Certified bond orders and spin densities of the cation of 4-aminobenzaldehyde in the extended Hubbard model

The neutral parent is C₇H₇NO, with the SMILES Nc1ccc(C=O)cc1. Its nine heavy atoms, numbered in that order, have one π orbital each, and the nine bonds are 1–2–…–7, 8–9, 2–9 and 5–8. The Hamiltonian is H = −t Σ hᵢⱼ + Σ εᵢnᵢ + U Σ nᵢ↑nᵢ↓ + V Σ (nᵢ − zᵢ)(nⱼ − zⱼ), where hᵢⱼ = Σσ (c†ᵢσ cⱼσ + h.c.) hops along a bond. Here t = 1, U = 3 and V = 1 on the bonds, so energies are in units of t. The site energy εᵢ is −3 on nitrogen 1, −1 on oxygen 7, and 0 elsewhere. The core charge zᵢ is 2 on atom 1, and 1 elsewhere.

Consider the lowest state of this finite lattice model with nine π electrons and total spin S = Sᶻ = 1/2, or the equal mixture if there are several. We bound its expectation values of 12 local operators X, such as h₆₇, Sᶻ₁, n₆↑n₆↓ and S₆·S₇. A bond's order is ⟨hᵢⱼ⟩/2.

Bounds are rounded outwards (lower ones down, upper ones up, after a tiny safety margin that can shift even round values). Ratios and percentages come from the printed numbers.

The Hückel levels are −3.370, −2.139, −1.588, −1, −0.883, 0.425, 1, 1.409 and 2.145, so nine free electrons leave an open shell, with one in the orbital at −0.883. Atom by atom, the frontier orbital is (0.22, −0.48, −0.32, 0.19, 0.49, 0.05, −0.45, 0.19, −0.32) at −0.883. A Lanczos vector of spin 1/2 over 15,876 determinants shows that the lowest doublet has ⟨H⟩ ≤ −12.0744, against −11.4743 for the best determinant found, a correlation energy of 0.6001. So that doublet's ⟨X⟩ lies between the least and greatest values over all moments that obey its ceiling on ⟨H⟩, make ⟨A†B⟩ a positive semidefinite matrix, and have ⟨A†Z⟩ = 0 for Z = Σnᵢ − 9 and the total Sᶻ − 1/2 and S⁺. They are also invariant under the symmetry (3↔9, 4↔8). A and B run over 1, cᵢσ, nᵢ, nᵢ↑nᵢ↓, cᵢ↑cᵢ↓ and the spins Sᵢ and the families below, together with adjoints, spin-rotated images and i ↔ j.

level | added | moments | ⟨H⟩ ≥ | room under the ceiling | room/correlation energy | seconds for all X
1 | nᵢ↓cᵢ↑ on the 9 atoms | 467 | −14.0909 | 2.0165 | 336% | 7.5
2 | c†ᵢσ cⱼσ′ and cᵢσ cⱼσ′ on the 9 bonds | 1127 | −12.6392 | 0.5648 | 94% | 68
3 | Sᶻᵢcⱼ↑ + S⁻ᵢcⱼ↓ on the 9 bonds | 1529 | −12.5262 | 0.4518 | 75% | 120
4 | stationarity conditions, ⟨[H, A†B]⟩ = 0, true of any eigenstate, for A and B of the form cᵢ↑ or nᵢ↓cᵢ↑ | 1697 | −12.5242 | 0.4498 | 75% | 170

Each end of each interval on ⟨X⟩ has its own verified certificate.

X | free electrons | level 1 | level 2 | level 3 | level 4 | symmetry-averaged trial state
h₁₂ | 0.740 | [−1.00, 2.00] | [0.17, 1.71] | [0.281, 1.668] | [0.453, 1.493] | 1.163
h₂₃ | 0.944 | [−0.33, 1.42] | [0.48, 1.34] | [0.524, 1.307] | [0.538, 1.295] | 0.913
h₃₄ | 1.515 | [−0.11, 1.99] | [0.64, 1.77] | [0.712, 1.735] | [0.715, 1.722] | 1.420
h₅₆ | 0.873 | [−1.01, 2.00] | [−0.04, 1.71] | [0.024, 1.631] | [0.040, 1.583] | 0.817
h₆₇ | 1.584 | [−0.95, 2.01] | [0.22, 1.99] | [0.404, 1.972] | [0.494, 1.938] | 1.572
h₆₇ − h₅₆ | 0.711 | [−2.47, 2.68] | [−1.25, 1.91] | [−1.039, 1.841] | [−0.876, 1.806] | 0.755
Sᶻ₁ | 0.025 | [−0.26, 0.51] | [−0.17, 0.46] | [−0.153, 0.421] | [−0.124, 0.348] | 0.151
Sᶻ₆ | 0.001 | [−0.25, 0.50] | [−0.22, 0.39] | [−0.203, 0.348] | [−0.169, 0.269] | −0.047
n₁↑n₁↓ | 0.889 | [−0.01, 1.01] | [0.06, 1.00] | [0.104, 0.979] | [0.191, 0.901] | 0.557
n₆↑n₆↓ | 0.106 | [−0.01, 0.79] | [−0.01, 0.42] | [−0.001, 0.372] | [0.003, 0.286] | 0.100
S₂·S₃ | −0.075 | [−0.70, 0.70] | [−0.42, 0.10] | [−0.353, 0.064] | [−0.348, 0.059] | −0.102
S₆·S₇ | −0.235 | [−0.75, 0.75] | [−0.67, 0.14] | [−0.648, 0.056] | [−0.642, 0.048] | −0.406

No level proves that bond 6–7 has a higher order than 5–6, that the interaction lowers ⟨S₆·S₇⟩ or that the spin density on atom 6 is negative, as in the trial state. Subtracting level 4's intervals of h₆₇ and h₅₆ would give [−1.089, 1.898], 1.11 times as wide as bounding the difference itself. Stationarity narrows the intervals by 2% for h₃₄ up to 25% for h₁₂.

A worse trial state raises the ceiling. At level 3 the interval for h₅₆ then grows like this:

ceiling raised by | room | interval | width/√room
0 | 0.4518 | [0.024, 1.631] | 2.4
0.5 | 0.9518 | [−0.401, 1.845] | 2.3
1 | 1.4518 | [−0.715, 1.950] | 2.2
7 | 7.4518 | [−2.001, 2.001] | 1.5

From the first row to the third, the width goes as the room to the power 0.43.